26 spin-polarized electrons on Haldane's sphere at 2l = 50 with V₁ repulsion

N = 26 spin-polarized electrons share the 51 orbitals of one Landau level on a sphere, a finite shell with l = 25. That is the value 2l = 2 N − 2 of the composite-fermion liquid ν = 1/2 state. With n_m the number of pairs of angular momentum 2l − m (m odd), and Haldane's pseudopotentials V_m as coefficients,
H = n₁.
Bound the ground-state energy E.

Bounds are rounded outwards (lower ones down, upper ones up), and the certificate's constant down. Gaps come from the printed numbers.

The 25 numbers n_m ≥ 0 sum to 325. Spread evenly over the pair states they give 25.24, the mean energy of all 2.5×10¹⁴ states. The occupations 011110000000111111111000000000111111111000000011110 of the L_z orbitals give E ≤ 16.58. An unrestricted determinant (1 s) gives E ≤ 15.40. Gaps to the best upper bound are given as shares of the 9.84 gained below that mean.

Minimizing ⟨H⟩ over mean n_m, under conditions that every state obeys, bounds E from below. The rank-k density multipole has the square G_k = 26 + 2 Σ R_k(m) n_m ≥ 0, where the 6j symbol in R_k(m) = 51(−1)^m{25 25 50−m; 25 25 k} makes it a polynomial in x = (50 − m)(51 − m)/1300 − 1: R₁ = x, R₂ = (3900 x² + 3 x − 1300)/2597. The 25 holes form h_m = n_m − (1/51) w_m ≥ 0 pairs in a channel of w_m states, so n₁ ≥ 33/17, n₃ ≥ 95/51, n₅ ≥ 91/51 and so on.
The G_k with k ≤ 6 leave the bound at the trivial 0.
With G₁, …, G₈ alone, the minimum 0.66 has n₁ ≈ 0.666, n₃ ≈ 68.80, n₉ ≈ 19.89, n₁₁ ≈ 78.97, n₂₁ ≈ 67.31, n₂₃ ≈ 23.87, n₃₃ ≈ 18.18, n₃₅ ≈ 38.06 and n₄₉ ≈ 9.26, where R₈ ≈ −0.455, 0.205, −0.280, −0.066, −0.269, −0.256, 0.155, −0.087, 0.945 and G₁ = G₂ = G₃ = G₄ = G₅ = G₆ = G₇ = G₈ = 0. Dually, with rounded multipliers, every V_m ≥ 0.1333 + 0.3869 R₁ + 0.5813 R₂ + 0.6703 R₃ + 0.6355 R₄ + 0.5028 R₅ + 0.3198 R₆ + 0.1483 R₇ + 0.0385 R₈, and Σ R_k n_m ≥ −13, so E ≥ 325·0.1333 − 13·3.2834 ≥ 0.63.
Each row gives the bound, and the multipole that its minimum violates most, both from unrounded n_m.
conditions | E ≥ | gap | worst multipole | time
G_k, k ≤ 6 | 0.00 | 157% | G₁₅ = −101 | 4 ms
G_k, k ≤ 8 | 0.66 | 150% | G₂₉ = −42 | 7 ms
G_k, k ≤ 10 | 0.66 | 150% | G₂₉ = −42 | 9 ms
G_k, k ≤ 12 | 0.74 | 149% | G₁₈ = −34 | 10 ms
G_k, k ≤ 16 | 0.76 | 149% | G₁₇ = −71 | 30 ms
G_k, k ≤ 20 | 3.21 | 124% | G₂₁ = −27 | 0.2 s
G_k, k ≤ 28 | 3.46 | 121% | G₃₁ = −22 | 0.3 s
G_k, k ≤ 50 | 3.51 | 121% | all ≥ 0 | 0.9 s
all G_k, holes | 3.52 | 121% | all ≥ 0 | 3 s

A rounded certificate for the full linear program subtracts
0.195 G₁ + 0.2624 G₂ + 0.2631 G₃ + 0.2107 G₄ + 0.1349 G₅ + 0.0636 G₆ + 0.018 G₇ + 0.0075 G₁₃ + 0.0266 G₁₄ + 0.059 G₁₅ + 0.0879 G₁₆ + 0.1035 G₁₇ + 0.0964 G₁₈ + 0.0738 G₁₉ + 0.0416 G₂₀ + 0.0139 G₂₁ + 0.0006 G₂₅ + 0.0014 G₃₁ + 0.0007 G₃₂ + 0.0057 h₁₉ + 0.0024 h₃₁ + 0.0005 h₃₇ + 0.0024 h₄₇ + 0.0136 h₄₉
from H, leaving the constant −43.16533 and pair energies ≥ 0.14352. So E ≥ 325·0.14352 − 43.16533 ≥ 3.47. The best trial state's excess of 11.93 over that sits, by unrounded values, in G₄ (14%), G₅ (12%), G₃ (11%), G₁₇ (8%), G₁₆ (8%) and G₁₈ (8%), with the other 39% in smaller terms. The unrounded certificate, which isn't printed, proves the stronger 3.52.

For cubic O, O†O + OO† has no three-body part, so it constrains the n_m too. Its positivity for O = a†a†a† (T1: 71 blocks up to 9×9, 0.3 s) gives 7.05 (gap 85%). Adding O = a†a†a (T2: 75 blocks up to 25×25, 1 s) gives 10.11 (gap 54%). In all, 10.11 ≤ E ≤ 15.40, with the lower bound from the run with T2, whose own certificate isn't printed.

The mean n_m for m ≤ 19 at each optimum, and the structure factor from all the unrounded n_m (uncertified):
m | x | spread evenly | linear program | + T1, T2 | best trial
1 | 0.88 | 25.24 | 3.52 | 10.11 | 15.39
3 | 0.74 | 24.22 | 55.59 | 39.30 | 31.04
5 | 0.59 | 23.20 | 16.02 | 22.70 | 24.27
7 | 0.46 | 22.18 | 2.77 | 15.07 | 17.67
9 | 0.32 | 21.16 | 28.70 | 19.38 | 20.11
11 | 0.20 | 20.14 | 20.59 | 25.78 | 23.46
13 | 0.08 | 19.12 | 37.15 | 22.15 | 22.55
15 | −0.03 | 18.10 | 8.53 | 19.06 | 18.69
17 | −0.14 | 17.08 | 24.13 | 14.87 | 15.14
19 | −0.24 | 16.06 | 1.24 | 14.16 | 13.98
G_k/26 for k = 1, …, 12, linear program: 0, 0, 0, 0, 0, 0, 0, 1.56, 3.68, 1.33, 1.51, 0.87.
+ T1, T2: 0.0008, 0.03, 0.07, 0.13, 0.21, 0.34, 0.59, 1.34, 1.93, 1.23, 0.87, 0.65.
Best trial: 0.04, 0.11, 0.20, 0.30, 0.40, 0.50, 0.58, 0.95, 1.52, 0.75, 0.67, 0.62.

Adding ⟨H⟩ ≤ 15.4 and extremizing each quantity proves that every ground state has 22.80 ≤ ⟨n₃⟩ ≤ 40.58, 3.31 ≤ ⟨G₉⟩ ≤ 74.06 and G₁ ≤ 30.7. As L(L + 1) = 650 G₁, its angular momentum is L ≤ 140, out of a possible 325.